Slowest relaxation of a stirred mixture of 4 species

N particles react by
A + B ⇌ A + C, k = 1 forward, 2 back
A + B ⇌ 2B, k = 1 forward, 1 back
A + B ⇌ 2C, k = 1 forward, 4 back
A + C ⇌ 2D, k = 1 forward, 2 back
A + D ⇌ 2B, k = 2 forward, 1 back
2B ⇌ 2C, k = 1 forward, 4 back
at rates k·nn′/N, or k·n(n − 1)/N for like reactants. Bound the master equation's least nonzero decay rate Δ, over all compositions, as N → ∞.

All bounds are rounded outwards (lower ones down, upper ones up). The percentage width comes from the printed bounds.

Write dp/dt = −Hp/N. Detailed balance holds at A:B:C:D = 2:2:1:1, so H is similar to a sum of positive terms hᵢⱼ, one for each pair of particles. Two particles: H = [[3,−2,0,−2,−8,0], [−1,3,0,0,0,−4], [0,0,2,−2,0,0], [−1,0,−2,6,−8,0], [−1,0,0,−2,16,0], [0,−1,0,0,0,4]] on AB,AC,AD,BB,CC,DD; and H = 0 on any other pair. So a pair term has norm at most 17.768.

Upper bounds. The fractions obey a′ = −2ab − ac − 2ad + 2b² + 4c² + 2d², b′ = −ab + 2ac + 4ad − 5b² + 12c², c′ = 3ab − 3ac + 2b² − 16c² + 2d², d′ = 2ac − 2ad + b² − 4d². Near an equilibrium, linear observables are eigenfunctions up to an error of order 1/√N, so each nonzero eigenvalue x of the linearized dynamics is at least Δ. Among the species present, its matrix is minus the Jacobian. For absent species it is instead minus the rate matrix of one such particle in that background, which counts as lost when a reaction leaves two of them. For example, by composition A:B:C:D,
1:0:0:0 has [[0,0,0,0], [0,3,−2,0], [0,−1,3,0], [0,0,0,2]], x(x − 2)(x² − 6x + 7) = 0, so Δ ≤ 3 − √2 ≤ 1.586.
2:2:1:1 has [[7,−4,−6,0], [−4,22,−28,−8], [−3,−14,38,−4], [0,−4,−4,12]]/6, x(18x³ − 237x² + 793x − 716) = 0, so Δ ≤ 1.496.

Lower bounds. H² sums products of pair terms that coincide (≥ 0), share one particle (T) or are disjoint (R ≥ 0). If T + tR ≥ κH for n particles and some fixed t, averaging over the n-subsets of N particles gives T + tR(n − 3)/(N − 3) ≥ κH(N − 2)/(n − 2). For large N the left side is at most H², so Δ ≥ κ/(n − 2).

Lower bounds on Δ as n grows. Knabe's version uses only the n-particle gap ε and the pair term's norm, and the other columns are κ/(n − 2):
n | largest matrix | gap ε of H ≥ | Knabe (ε − 17.768)/(n − 2) | t = 0 | t = 1 | t = 100 | seconds
3 | 18 | 1.398 | none | fails (≈ −3.7) | fails (≈ −3.7) | fails (≈ −3.7) | 0.02
4 | 34 | 2.219 | none | fails (≈ −2.2) | fails (≈ −1.5) | fails (≈ −0.13) | 0.03
5 | 55 | 3.841 | none | fails (≈ −1.3) | fails (≈ −0.67) | 0.980 | 0.03
7 | 119 | 6.153 | none | fails (≈ −0.65) | 0.0239 | 1.34 | 0.06
10 | 285 | 10.22 | none | fails (≈ −0.26) | 0.521 | 1.471 | 0.3

So 1.471 ≤ Δ ≤ 1.496, a width of 1.7% of the upper bound. A worst state (uncertified) at n = 10, t = 100 has mean composition 42:28:14:16%, against 33:33:17:17% for the best equilibrium above.